How small can Rn³⁺ be?

The radon ion Rn³⁺ has 83 electrons and a fixed nucleus, with H = Σᵢ(−½∇ᵢ² − 86/rᵢ) + W (continuum, nonrelativistic, atomic units), where W sums 1/rᵢⱼ over 3403 pairs. What do bounds on energies prove about ⟨Σrᵢ⟩, ⟨Σrᵢ²⟩ and ⟨Σ1/rᵢ²⟩ in an exact ground state, of energy E?

Bounds are rounded outwards (lower ones down, upper ones up), as are the two percentages that pin ⟨Σ1/rᵢ²⟩. The gap and percentages come from the printed numbers.

The Hartree–Fock determinant [Xe] 4f¹⁴ 5d¹⁰ 6s² 6p³ ⁴S° gives E ≤ −21864. So for an observable A and any number t, a lower bound L on H + tA gives, in the ground state, t⟨A⟩ ≥ L − E ≥ L + 21864. Smearing the 83 electrons to Gaussians of width s lowers their repulsion, and their difference from a screening charge (charges q shaped like exp(−r²/a²)) has a positive Coulomb energy. Dropping that square gives Onsager's inequality W ≥ Σᵢu(rᵢ) − D, with u(r) = maxₛ[Σq erf(r/√(a² + s²))/r − 1/(√(2π)s)] and D = ΣΣqq′/√(π(a² + a′²)). That leaves independent electrons, whose lowest levels we add up. At t = 0, (q, a) = (3.8, 0.025), (15.3, 0.092), (36.3, 0.29), (26.4, 0.88) gives D ≤ 8467.65 (the unrounded sum of self-energies near 230, 1015, 1813, 316 and cross terms near 688, 535, 129, 2060, 515, 1167). At a few radii, with one term for each Gaussian and the smeared electron's self-energy last, adding the terms as rounded:

r | best s | u(r) | screened charge 86 − ru
0.01 | 0.013 | 146 + 185 + 141 + 34 − 31 = 475 | 81.3
0.03 | 0.017 | 106 + 178 + 141 + 34 − 23 = 436 | 72.9
0.1 | 0.036 | 38.0 + 129.7 + 134.9 + 33.7 − 11.1 = 325.2 | 53.5
0.3 | 0.086 | 12.7 + 51.0 + 101.6 + 32.4 − 4.6 = 193.1 | 28.1
1 | 0.31 | 3.80 + 15.30 + 36.27 + 22.98 − 1.29 = 77.06 | 8.9
3 | 1.2 | 1.27 + 5.10 + 12.09 + 8.76 − 0.33 = 26.89 | 5.3

Lower bounds on the filled levels of −½∇² − 86/r + u are 1s² −3237.44, 2s² −558.03, 2p⁶ −540.27, 3s² −139.04, 3p⁶ −130.08, 3d¹⁰ −112.90, 4s² −34.56, 4p⁶ −30.46, 4d¹⁰ −22.72, 4f¹⁴ −12.09, 5s² −8.06, 5p⁶ −6.53, 5d¹⁰ −3.89, 6s² −2.26, 6p³ −1.86, so E ≥ −13772.76 − 8467.65 ≥ −22241. That gap, 377 or 1.7% of the upper bound's size, gets divided by t, so t can't be small, while a large t distorts the atom.

The virial theorem puts the kinetic energy at T ≤ 22241. Hardy's inequality gives ⟨Σ1/rᵢ²⟩ ≤ 8T ≤ 177928. Filling oscillator shells, 2 × 1.5 + 6 × 2.5 + 12 × 3.5 + 20 × 4.5 + 30 × 5.5 + 13 × 6.5 = 399.5, gives ⟨Σrᵢ²⟩ ≥ 399.5²/2T ≥ 3.5. Filling hydrogenic ones gives ⟨Σ1/rᵢ⟩ ≤ 2√((2/2 + 8/8 + 18/18 + 32/32 + 23/50)T) ≤ 630, so ⟨Σrᵢ⟩ ≥ 83²/630 ≥ 10.9. Adding tA to the one-electron potential, and refitting the screening, gives, around the best t:

A | t | L | ⟨A⟩
Σ1/rᵢ² | −0.02 | −23101 | ≤ 61850
Σ1/rᵢ² | −0.05 | −24780 | ≤ 58320
Σ1/rᵢ² | −0.1 | −30283 | ≤ 84190
Σ1/rᵢ² | 0.03 | −21191 | ≥ 22433
Σ1/rᵢ² | 0.07 | −20085 | ≥ 25414
Σ1/rᵢ² | 0.15 | −18455 | ≥ 22726
Σrᵢ | 50 | −20590 | ≥ 25.4
Σrᵢ | 100 | −19179 | ≥ 26.8
Σrᵢ | 200 | −16649 | ≥ 26.0
Σrᵢ² | 50 | −21290 | ≥ 11.4
Σrᵢ² | 100 | −20617 | ≥ 12.4
Σrᵢ² | 200 | −19540 | ≥ 11.6

With the term 100r², (q, a) = (2.5, 0.02), (9.2, 0.064), (22.4, 0.17), (48.8, 0.41) gives D ≤ 10518.52 and, per electron, the lower bounds 1s² −3192.89, 2s² −517.31, 2p⁶ −499.02, 3s² −101.66, 3p⁶ −92.54, 3d¹⁰ −74.95, 4s² 4.25, 4p⁶ 8.39, 4d¹⁰ 16.08, 4f¹⁴ 26.15, 5s² 48.77, 5p⁶ 50.87, 5d¹⁰ 54.48, 5f⁵ 58.18, so H + tA ≥ −10098.38 − 10518.52 ≥ −20617. Hence ⟨Σrᵢ²⟩ ≥ (−20617 + 21864)/100 ≥ 12.4. Compared with t = 0, this filling has 5 more in 5f, with 2 fewer in 6s and 3 fewer in 6p.

With the term 100r, (q, a) = (2.5, 0.02), (10.7, 0.068), (26, 0.19), (43.5, 0.43) gives D ≤ 10542.83 and, per electron, the lower bounds 1s² −3189.85, 2s² −508.67, 2p⁶ −491.37, 3s² −86.40, 3p⁶ −77.82, 3d¹⁰ −61.39, 4s² 25.62, 4p⁶ 29.62, 4d¹⁰ 37.04, 4f¹⁴ 46.69, 5s² 69.37, 5p⁶ 71.37, 5d¹⁰ 74.89, 5f⁵ 78.79, so H + tA ≥ −8636.05 − 10542.83 ≥ −19179. Hence ⟨Σrᵢ⟩ ≥ (−19179 + 21864)/100 ≥ 26.8.

The term −0.05/r² lowers the effective l of s states to √(¼ − 0.1) − ½ = −0.11. Then (q, a) = (3.5, 0.021), (15, 0.086), (36, 0.28), (27.2, 0.85) gives D ≤ 8625.85 and, per electron, the lower bounds 1s² −4212.36, 2s² −654.97, 2p⁶ −562.64, 3s² −160.15, 3p⁶ −134.46, 3d¹⁰ −114.30, 4s² −39.90, 4p⁶ −31.40, 4d¹⁰ −22.89, 4f¹⁴ −11.96, 5s² −9.31, 5p⁶ −6.69, 5d¹⁰ −3.88, 6s² −2.51, 6p³ −1.92, so H + tA ≥ −16153.44 − 8625.85 ≥ −24780. Hence ⟨Σ1/rᵢ²⟩ ≤ (−24780 + 21864)/(−0.05) ≤ 58320.

For comparison, per electron in the determinant's (not canonical) orbitals:

subshell | ⟨1/r²⟩ | ⟨r⟩ | ⟨r²⟩
1s | 14634 | 0.0176 | 0.000413
2s | 1650 | 0.0738 | 0.00638
2p | 551 | 0.0623 | 0.00469
3s | 382 | 0.185 | 0.0388
3p | 128 | 0.175 | 0.0356
3d | 74.7 | 0.153 | 0.0271
4s | 100 | 0.399 | 0.179
4p | 33.4 | 0.400 | 0.182
4d | 18.5 | 0.401 | 0.185
4f | 10.9 | 0.398 | 0.187
5s | 23.1 | 0.859 | 0.822
5p | 7.33 | 0.910 | 0.929
5d | 3.40 | 1.05 | 1.26
6s | 3.84 | 2.01 | 4.49
6p | 1.18 | 2.23 | 5.55
sum over all 83 | 39026 | 44.7 | 52.0

So ⟨Σ1/rᵢ²⟩, of which 1s supplies 75%, is pinned between 65% and 150% of the determinant's value. The bound on ⟨Σrᵢ⟩ reaches 60% (from T alone, 24%), and that on ⟨Σrᵢ²⟩, of which 6p supplies 32%, reaches 24% (from T alone, 6.7%). Neither gets an upper bound, since for t < 0 the energy is unbounded below.